SU(2) electrons at fillings 1/2, 3/5 and 4/3 of bilayer graphene's N = 2 Landau level, above a metal gate

Electrons with two degenerate flavours on the infinite plane are confined to bilayer graphene's N = 2 Landau level, with ν particles per flux quantum. Lengths are in magnetic lengths ℓ, and energies in e²/ℓ. A metal plane at distance 0.8 gives each charge an opposite image. The pair potential is v(r) = 1/r − 1/√(r² + 2.56), with transform v̂(k) = 2π(1 − exp(−1.6k))/k. The level's form factor is F = 1 − (1/2)x + (1/16)x², with x = k². We bound ε, the least interaction energy per particle less the uniform mean field, over all flavour states, in this projected model.

Bounds are rounded outwards: lower ones and their terms down, and upper ones (the trial states' energies) up. Gaps and percentages come from the printed numbers.

The guiding centres Rⱼ have a structure factor s = ⟨|Σⱼ exp(ik·Rⱼ)|²⟩/N ≥ 0, averaged over angles and without the mean density's peak. Write x = k² and [f] = ∫s f exp(−x/2) dx. A particle has on average aₘ = 2ν − 2(−1)ᵐ + [Lₘ] ≥ 0 partners of relative angular momentum m, with Laguerre's Lₘ(x). Swapping a pair's flavours gives −(−1)ᵐ, so the SU(2) generators' structure factor, also nonnegative, has moments [Lₘ]′ = 3 − (3/2)aₘ for even m and −3 + (1/2)aₘ for odd m. Pairs of holes can't be negative in number either, so aₘ ≥ 12 − 12/ν for odd m and 4 − 4/ν for even m. With U = (1 − (1/2)x + (1/16)x²)² v̂/(4π), ε = ε₀ + [U]/2, where ε₀ = −½∫U exp(−x/2) dx = −0.18001, rounded down. Since s ≥ 0, any W ≤ U has [W] ≤ [U], and any Y ≥ 0 has [Y] ≥ 0. A certificate is a W whose moment the constraints bound from below. Interval arithmetic proves each inequality for all x > 0.

ν = 1/2.
W = 0.0015L₁ + 0.0048L₂ + 0.0048L₄ + 0.0022L₆ + 0.0011L₇ = 0.0144 − 0.0512x + 0.0897x²/2 − 0.1017x³/6 + 0.0763x⁴/24 − 0.0363x⁵/120 + 0.0099x⁶/720 − 0.0011x⁷/5040 ≤ U

x | 0.5 | 1 | 2.2 | 3.3 | 5.3 | 6.2 | 10 | 15
U | 0.2808 | 0.1263 | 0.0125 | 0.0002 | 0.0024 | 0.0180 | 0.7954 | 7.368
W | −0.0019 | −0.0060 | −0.0013 | 0.0002 | 0.0020 | 0.0118 | 0.1465 | 2.696

So [W] = 0.0184 − 0.0288ν + 0.0015a₁ + 0.0048a₂ + 0.0048a₄ + 0.0022a₆ + 0.0011a₇, and ε ≥ −0.18001 + 0.00200 = −0.17801.

ν = 3/5.
W = −0.000006L₀ + 0.0018765L₂ − 0.0000005L₃ + 0.001678L₄ − 0.0000005L₅ + 0.002003L₆ + 0.0006685L₇ = 0.006219 − 0.0271585x + 0.0560215x²/2 − 0.070164x³/6 + 0.055118x⁴/24 − 0.026056x⁵/120 + 0.0066825x⁶/720 − 0.0006685x⁷/5040 ≤ U
Y = 0.000004L₀ + 0.000001L₂ − 0.000001L₃ − 0.000001L₅ − 0.000001L₇ = 0.000002 + 0.000013x − 0.000033x²/2 + 0.000046x³/6 − 0.00004x⁴/24 + 0.000022x⁵/120 − 0.000007x⁶/720 + 0.000001x⁷/5040 ≥ 0

x | 0.5 | 1 | 2.4 | 3.2 | 5.4 | 6.4 | 10 | 15
U | 0.2808 | 0.1263 | 0.0076 | 0.0004 | 0.0032 | 0.0252 | 0.7954 | 7.368
W | −0.0017 | −0.0025 | 0.0013 | 0.0004 | 0.0031 | 0.0153 | 0.0491 | 0.8696
Y | 5×10⁻⁶ | 5×10⁻⁶ | 2×10⁻⁶ | 3×10⁻⁶ | 8×10⁻⁶ | 0.00001 | 0.0001 | 0.0004

So [W] − [Y]′ = 0.009744 − 0.012438ν + 0.001878a₂ + 0.001678a₄ + 0.002003a₆ + 0.000669a₇, and ε ≥ −0.18001 + 0.00114 = −0.17887.

ν = 4/3.
W = −0.00003L₀ + 0.001695L₂ − 0.000005L₃ + 0.00146L₄ + 0.00171L₆ + 0.00052L₇ = 0.00535 − 0.023115x + 0.04701x²/2 − 0.058235x³/6 + 0.04531x⁴/24 − 0.02118x⁵/120 + 0.00535x⁶/720 − 0.00052x⁷/5040 ≤ U
Y = 0.00002L₀ + 0.00001L₂ − 0.00001L₃ = 0.00002 + 0.00001x − 0.00002x²/2 + 0.00001x³/6 ≥ 0

x | 0.5 | 1 | 2.3 | 3.3 | 5.2 | 6.4 | 10 | 15
U | 0.2808 | 0.1263 | 0.0098 | 0.0002 | 0.0017 | 0.0252 | 0.7954 | 7.368
W | −0.0014 | −0.0022 | 0.0010 | 0.0002 | 0.0016 | 0.0133 | 0.0468 | 0.7465
Y | 0.00002 | 0.00002 | 0.00001 | 4×10⁻⁶ | 0.00004 | 0.0001 | 0.0008 | 0.0035

So [W] − [Y]′ ≥ 0.00069 + 0.00171(a₂ − 1) + 0.00146(a₄ − 1) + 0.00171(a₆ − 1) + 0.00052(a₇ − 3), and ε ≥ −0.18001 + 0.00034 = −0.17967.

Upper bounds come from Hartree–Fock states with full flavours and one partly filled. Uniform occupation f of a flavour gives its particles fε₀. Each crystal starts as named and is iterated towards self-consistency, which changes its pattern where marked. Two crystals that converged poorly are left out.

State | ν = 1/2 | ν = 3/5 | ν = 4/3
uniform occupation | −0.0900 | −0.1080 | −0.1500
stripes | −0.1367 (period 4) | −0.1443 (period 4.1) | −0.1643 (period 4.3)
triangular Wigner crystal | −0.1415 | −0.1512 (of holes) | −0.1680
triangular crystal of 2-particle bubbles | −0.1361 | −0.1412 (of holes) | −0.1615
triangular crystal of 3-particle bubbles | −0.1257 | −0.1275 (of holes) | −0.1541
triangular crystal of 4-particle bubbles | – | – | −0.1656 (relaxed to another pattern)

Optimized lower bounds follow, first from the pair constraints up to a given m, and last with one group of them left out.

Constraints | ν = 1/2 | ν = 3/5 | ν = 4/3 | Time
s ≥ 0 alone | −0.1801 | −0.1801 | −0.1801 | –
m ≤ 1 | −0.1801 | −0.1801 | −0.1801 | 0.04 s
m ≤ 3 | −0.1801 | −0.1801 | −0.1801 | 0.04 s
m ≤ 5 | −0.1801 | −0.1801 | −0.1801 | 0.05 s
m ≤ 7 | −0.1780 | −0.1789 | −0.1797 | 0.1 s
m ≤ 11 | −0.1779 | −0.1789 | −0.1797 | 0.3 s
m ≤ 15 | −0.1779 | −0.1789 | −0.1797 | 0.2 s
m ≤ 19 | −0.1779 | −0.1789 | −0.1797 | 0.3 s
m ≤ 19 without aₘ ≥ 0 | −0.1801 | −0.1801 | −0.1797 | –
m ≤ 19 without the flavour channel | −0.1779 | −0.1789 | −0.1797 | –
m ≤ 19 without hole pairs | – | – | −0.1801 | –

With gaps relative to the best trial energy:
At ν = 1/2, −0.1779 ≤ ε ≤ −0.1415 (26%); at maximal polarization, the pair constraints of the one partly filled flavour give ε ≥ −0.1777.
At ν = 3/5, −0.17887 ≤ ε ≤ −0.1512 (18%); at maximal polarization, the pair constraints of the one partly filled flavour give ε ≥ −0.1705.
At ν = 4/3, −0.17967 ≤ ε ≤ −0.1680 (6.9%); at maximal polarization, the pair constraints of the one partly filled flavour give ε ≥ −0.1733.

The first amplitudes at the relaxations' optima are uncertified, and 0 means under 0.0005.

m | 0 | 1 | 2 | 3 | 4 | 5 | 6 | 7
pseudopotential Vₘ | 0.249 | 0.156 | 0.107 | 0.0528 | 0.0484 | 0.0260 | 0.0175 | 0.0128
ν = 1/2: aₘ with pair constraints | 0.08 | 0 | 0 | 4.75 | 0 | 1.52 | 0 | 0
in the best trial state | 0 | 1.17 | 0 | 2.58 | 0 | 1.99 | 0 | 1.50
ν = 3/5: aₘ with pair constraints | 0.30 | 0.31 | 0 | 4.80 | 0 | 2.44 | 0 | 0
in the best trial state | 0 | 1.72 | 0 | 2.67 | 0 | 2.74 | 0 | 2.19
ν = 4/3: aₘ with pair constraints | 1.08 | 3.55 | 1.00 | 5.34 | 1.00 | 4.27 | 1.00 | 3.00